A lower bound from overlapping impurity models for a 16-site piece of the square lattice in the Hubbard model

The sites, with one orbital each, lie on a square grid:

 1   2   3
 4   5   6   7   8
     9  10  11  12  13
            14  15  16

The 22 nearest-neighbour bonds are 1–2–3, 4–5–6–7–8, 9–10–11–12–13, 14–15–16, 1–4, 2–5, 3–6, 5–9, 6–10, 7–11, 8–12, 11–14, 12–15 and 13–16. The Hamiltonian is H = −Σ tᵢⱼhᵢⱼ + U Σ nᵢ↑nᵢ↓, where hᵢⱼ = Σσ (c†ᵢσ cⱼσ + h.c.) hops along a bond. The hopping tᵢⱼ is −0.2 on the diagonals 1–5, 2–4, 2–6, 3–5, 3–7, 4–9, 5–10, 6–9, 6–11, 7–10, 7–12, 8–11, 8–13, 10–14, 11–15, 12–14, 12–16 and 13–15, and 1 on the other bonds, with U = 2.

We bound E₀, the lowest energy of this finite lattice model with 16 electrons, by writing H as small impurity models plus free electrons.

Bounds are rounded outwards (lower ones down, upper ones up). Gaps and their percentages come from the printed numbers.

The one-electron levels are −2.541, −2.238, −1.694, −1.231, −1.048, −0.948, −0.773, −0.509, −0.107, −0.042, 0.803, 0.944, 1.193, 1.835, 2.860 and 3.496, so 16 free electrons close a shell below a gap of 0.402. The best determinant found, which breaks spin symmetry with |n↑ − n↓| up to 0.48, gives −14.152 and a matrix-product state of bond dimension 320 gives E₀ ≤ −15.091. The difference, 0.939, serves as the correlation energy.

Let P be the spin-summed density matrix of free electrons at a temperature τ. For τ = 0.5, the best of seven tried for single sites, the chemical potential is −0.21 and the occupations, each rounded from its full value, are 1.98, 1.97, 1.90, 1.77, 1.68, 1.63, 1.51, 1.29, 0.89, 0.83, 0.23, 0.18, 0.11, 0.03 and under 0.01 (×2). In P, site i is tied to just one other orbital, its bath fᵢ ∝ Σ Pᵢⱼcⱼ over j ≠ i. Since 2n↑n↓ = (n − 1)² + (n − 1), we take from H, for each site, the two-orbital piece (nᵢ − 1)² − vΣσ(c†ᵢσfᵢσ + h.c.) + a(nᵢ − 1) + b(Σσ f†ᵢσfᵢσ − 1), with fᵢ normalized. What remains has no interaction, and the lowest energies of all the parts add up to a lower bound, although the fᵢ overlap. A piece's lowest energy is taken over all electron numbers. Below, fᵢ is row i of 100P, rounded and without its smallest entries, for the first of the equivalent sites; v, a and b are tuned; and the slack is the piece's mean in the symmetry-averaged trial state less its bound.

sites | fᵢ ∝ | v | a | b | energy ≥ | slack
1, 16 | 53c₄ + 47c₂ − 14c₆ − 11c₉ + 6c₃ + 6c₁₁ − 3c₅ | 0.4 | 0.38 | 0.29 | −0.4448 | 0.093
2, 15 | 52c₃ + 47c₁ + 31c₅ − 11c₁₀ − 8c₇ + 8c₉ − 5c₆ − 3c₄ + 3c₁₂ + 3c₁₄ | 0.43 | 0.29 | 0.34 | −0.4953 | 0.092
3, 14 | 52c₂ + 47c₆ − 19c₄ − 17c₉ − 8c₁₁ − 7c₇ + 7c₁₀ + 6c₁ − 5c₅ − 5c₈ + 3c₁₅ | 0.46 | 0.2 | 0.15 | −0.5476 | 0.067
4, 13 | 53c₁ + 43c₅ − 19c₃ − 8c₉ − 8c₁₀ + 6c₆ − 3c₂ | 0.41 | 0.35 | 0.31 | −0.4613 | 0.079
5, 12 | 47c₉ + 43c₄ + 31c₂ + 31c₆ − 11c₁₁ − 5c₃ + 5c₇ − 4c₁₀ − 3c₁ + 3c₁₅ | 0.44 | 0.22 | 0.36 | −0.5155 | 0.108
6, 11 | 47c₃ + 42c₇ + 35c₁₀ + 31c₅ − 14c₁ − 11c₁₂ − 8c₁₄ + 6c₄ + 6c₁₆ − 5c₂ + 5c₈ − 4c₉ − 4c₁₁ | 0.45 | 0.25 | 0.38 | −0.5374 | 0.102
7, 10 | 51c₈ + 42c₆ + 35c₁₁ − 15c₉ − 11c₁₅ − 8c₂ − 8c₁₃ − 7c₃ + 7c₁₄ + 5c₅ − 4c₁₀ − 4c₁₂ | 0.46 | 0.34 | 0.37 | −0.5473 | 0.089
8, 9 | 51c₇ + 47c₁₂ − 17c₁₄ − 15c₁₀ − 11c₁₆ − 8c₁₃ + 8c₁₅ − 5c₃ + 5c₆ − 4c₁₁ | 0.4 | 0.35 | 0.3 | −0.4460 | 0.082

The 16 pieces add up to at least −7.9904. H's one-body matrix less theirs has eigenvalues e = −2.25364, −1.93154, −1.46592, −1.05053, −0.79590, −0.63980, −0.61972, −0.56748, −0.56718, −0.56628, −0.55278, −0.53841, −0.50738, −0.11951, 0.89442 and 1.52166, and the remainder is Σ e(n − 1) over those orbitals. With 16 electrons Σ e(n − 1) is at least −8.890, so E₀ ≥ −8.89 − 7.9904 = −16.8804. The 16 pieces' slacks add up to 1.424, which is 80% of the 1.7894 between this and the upper bound. The pieces take so much hopping that the gap at the Fermi level shrinks from 0.402 to almost nothing in the remainder.

With P unrounded, τ sets how far the baths reach. A piece can also be a bond with its baths (orthogonalized to it and each other), any one-body terms and tuned shares of U. Each bound is found and verified in about 0.2 s for sites and 1.3 s for bonds, and gaps are shares of the correlation energy.

τ | neighbours' share of Σ Pᵢⱼ², i ≠ j | E₀ ≥ from 16 sites | gap | E₀ ≥ from 22 bonds | gap
0.1 | 77% | −18.103 | 321% | −16.897 | 192%
0.2 | 83% | −17.540 | 261% | −16.454 | 145%
0.3 | 86% | −17.102 | 214% | −16.171 | 115%
0.5 | 91% | −16.843 | 187% | −16.051 | 102%
0.7 | 94% | −16.926 | 195% | −16.046 | 102%
1 | 96% | −17.067 | 210% | −16.078 | 105%
2 | 97% | −17.349 | 240% | −16.222 | 120%

Without baths, the bounds and gaps are −21.922 (727%) for sites, −20.372 (562%) for bonds, −18.729 (387%) for triples and −17.456 (252%) for connected sets of four. At best, −16.046 ≤ E₀ ≤ −15.091. At other U, the best of those temperatures give:

U | best determinant | E₀ ≤ | τ | E₀ ≥ from sites | gap | τ | E₀ ≥ from bonds | gap
0.5 | −19.958 | −20.026 | 0.1 | −20.350 | 476% | 0.1 | −20.172 | 215%
1 | −17.954 | −18.233 | 0.3 | −19.081 | 304% | 0.3 | −18.678 | 159%
4 | −9.316 | −10.665 | 1 | −13.637 | 220% | 1 | −12.052 | 103%
8 | −5.240 | −6.406 | 2 | −9.548 | 269% | 2 | −7.500 | 94%